Electrons at fillings 1/4, 2/5 and 4/5 of a Landau level that is 75% n = 1 and 25% n = 0, near a stronger dielectric

Spin-polarized electrons on the infinite plane are confined to a Landau level that is 75% n = 1 and 25% n = 0, with ν particles per flux quantum. Lengths are in magnetic lengths ℓ, and energies in e²/ℓ. A half-space with 9 times the host's permittivity begins at distance 2, which gives each unit charge an image −0.8. The pair potential is v(r) = 1/r − 0.8/√(r² + 16), with transform v̂(k) = 2π(1 − 0.8 exp(−4k))/k. The level's form factor is F = 1 − (3/8)x, with x = k². We bound ε, the least interaction energy per particle less the uniform mean field, in this projected model.

Bounds are rounded outwards: lower ones and their terms down, and upper ones (the trial states' energies) up. Gaps and percentages come from the printed numbers.

The guiding centres Rⱼ have a structure factor s = ⟨|Σⱼ exp(ik·Rⱼ)|²⟩/N ≥ 0, averaged over angles and without the mean density's peak. Write x = k² and [f] = ∫s f exp(−x/2) dx. A particle has on average aₘ = 2ν − 2(−1)ᵐ + [Lₘ] ≥ 0 partners of relative angular momentum m, with Laguerre's Lₘ(x). The statistics make aₘ = 0 for even m. Pairs of holes can't be negative in number either, so aₘ ≥ 8 − 4/ν for odd m. With U = (1 − (3/8)x)² v̂/(4π), ε = ε₀ + [U]/2, where ε₀ = −½∫U exp(−x/2) dx = −0.3326492, rounded down. Since s ≥ 0, any W ≤ U has [W] ≤ [U]. A certificate is a W whose moment the constraints bound from below. Interval arithmetic proves each inequality for all x > 0.

Those are the pair constraints. For three-fermion operators O, ⟨O†O + OO†⟩ ≥ 0 gives matrix conditions on the same unknowns. T2 is for a pair with odd m and a hole with angular momentum j about it, up to some m + j. Its diagonal is aₘ/4 + [ψ] ≥ 1, where ψ = 2(i!/(i + l)!) xˡ Lᵢ⁽ˡ⁾(x)² exp(−x/2), i = min(m, j) and l = |m − j|. T1 is for three particles, up to some total angular momentum, and starts with 3a₁ + a₃ ≥ 16 − 16/(3ν).

ν = 1/4. Use T2 for m = 1 and j = 2, with ψ = x(2 − x)² exp(−x/2).
W = 0.1625L₀ + 0.078375L₁ + 0.0604L₂ + 0.0053L₃ + 0.0247ψ = 0.306575 − 0.215075x + 0.0763x²/2 − 0.0053x³/6 + 0.0247ψ ≤ U

x | 0.5 | 1 | 2 | 4 | 7.2 | 11.1 | 15
U | 0.4447 | 0.1925 | 0.0220 | 0.0625 | 0.5385 | 1.501 | 2.762
W | 0.2301 | 0.1437 | 0.0220 | 0.0536 | 0.5374 | 1.500 | 2.718

So [W] = 0.30315 − 0.61315ν + 0.0722a₁ + 0.0053a₃ + 0.0247(a₁/4 + [ψ] − 1), and ε ≥ −0.33265 + 0.07493 = −0.25772.

ν = 2/5.
W = 0.1374L₀ + 0.056L₁ + 0.0639L₂ + 0.0104L₃ = 0.2677 − 0.215x + 0.0951x²/2 − 0.0104x³/6 ≤ U

x | 0.5 | 1 | 2 | 2.8 | 4 | 7.2 | 10 | 15
U | 0.4447 | 0.1925 | 0.0220 | 0.0007 | 0.0625 | 0.5385 | 1.196 | 2.762
W | 0.1719 | 0.0985 | 0.0140 | 0.0004 | 0.0576 | 0.5377 | 1.139 | 1.891

So [W] ≥ 0.08337 + 0.0248a₁ + 0.0104(3a₁ + a₃ − 8/3), and ε ≥ −0.33265 + 0.04168 = −0.29097.

ν = 4/5.
W = 0.208L₀ + 0.1L₁ + 0.082L₂ + 0.017L₃ = 0.407 − 0.315x + 0.133x²/2 − 0.017x³/6 ≤ U

x | 0.5 | 1 | 1.8 | 4 | 7.6 | 10 | 15
U | 0.4447 | 0.1925 | 0.0392 | 0.0625 | 0.6207 | 1.196 | 2.762
W | 0.2658 | 0.1557 | 0.0389 | 0.0297 | 0.6103 | 1.074 | 1.082

So [W] = 0.0458 + 0.1(a₁ − 3) + 0.017(a₃ − 3), and ε ≥ −0.332650 + 0.022900 = −0.309750.

Upper bounds come from Hartree–Fock states. Uniform occupation gives νε₀, and each density wave adds its direct energy less its exchange. Two crystals that converged poorly are left out.

State | ν = 1/4 | ν = 2/5 | ν = 4/5
uniform occupation | −0.0831 | −0.1330 | −0.26611
stripes | −0.1982 (period 4.7) | −0.2367 (period 4.4) | −0.29427 (period 5)
triangular Wigner crystal | −0.2289 | −0.2513 | −0.30249 (of holes)
triangular crystal of 2-particle bubbles | −0.1704 | −0.2362 | –
triangular crystal of 3-particle bubbles | – | −0.2072 | –

Optimized lower bounds follow, first from the pair constraints up to a given m, and last with one group of them left out.

Constraints | ν = 1/4 | ν = 2/5 | ν = 4/5 | Time
s ≥ 0 alone | −0.3327 | −0.3327 | −0.33265 | –
m ≤ 1 | −0.3327 | −0.3327 | −0.33241 | 0.04 s
m ≤ 3 | −0.2591 | −0.2991 | −0.30945 | 0.05 s
m ≤ 5 | −0.2543 | −0.2946 | −0.30684 | 0.06 s
m ≤ 7 | −0.2543 | −0.2945 | −0.30646 | 0.07 s
m ≤ 11 | −0.2539 | −0.2930 | −0.30645 | 0.1 s
m ≤ 15 | −0.2535 | −0.2929 | −0.30640 | 0.1 s
m ≤ 19 | −0.2534 | −0.2929 | −0.30635 | 0.1 s
pairs and T1 to 15 | −0.2534 | −0.2887 | −0.30635 | 0.3 s
pairs and T2 to 4 | −0.2534 | −0.2929 | −0.30635 | 0.2 s
pairs and T2 to 10 | −0.2518 | −0.2807 | −0.30624 | 0.4 s
pairs and T1 to 15 and T2 to 16 | −0.2483 | −0.2797 | −0.30589 | 1.1 s
m ≤ 19 without the statistics' zeros | −0.2539 | −0.2987 | −0.30640 | –
m ≤ 19 without aₘ ≥ 0 | −0.2868 | −0.2960 | −0.30635 | –
m ≤ 19 without hole pairs | – | – | −0.32042 | –

With gaps relative to the best trial state's gain over uniform occupation:
At ν = 1/4, −0.2483 ≤ ε ≤ −0.2289 (13%); T1 and T2 close 21% of the gap that pairs leave.
At ν = 2/5, −0.2797 ≤ ε ≤ −0.2513 (24%); T1 and T2 close 32% of the gap that pairs leave.
At ν = 4/5, −0.30589 ≤ ε ≤ −0.30249 (9.3%); T1 and T2 close 12% of the gap that pairs leave.

The first amplitudes at the relaxations' optima are uncertified, and 0 means under 0.0005.

m | 1 | 3 | 5 | 7
pseudopotential Vₘ | 0.309 | 0.162 | 0.100 | 0.0739
ν = 1/4: aₘ with pair constraints | 0 | 0 | 0.60 | 5.27
with T1 and T2 | 0 | 0 | 2.31 | 1.05
in the best trial state | 0.06 | 0.54 | 1.42 | 1.78
ν = 2/5: aₘ with pair constraints | 0 | 2.04 | 4.33 | 0.11
with T1 and T2 | 0.12 | 2.62 | 2.15 | 1.17
in the best trial state | 0.58 | 2.01 | 2.12 | 1.28
ν = 4/5: aₘ with pair constraints | 3.00 | 3.00 | 3.00 | 3.21
with T1 and T2 | 3.00 | 3.00 | 3.08 | 3.30
in the best trial state | 3.00 | 3.04 | 3.18 | 3.35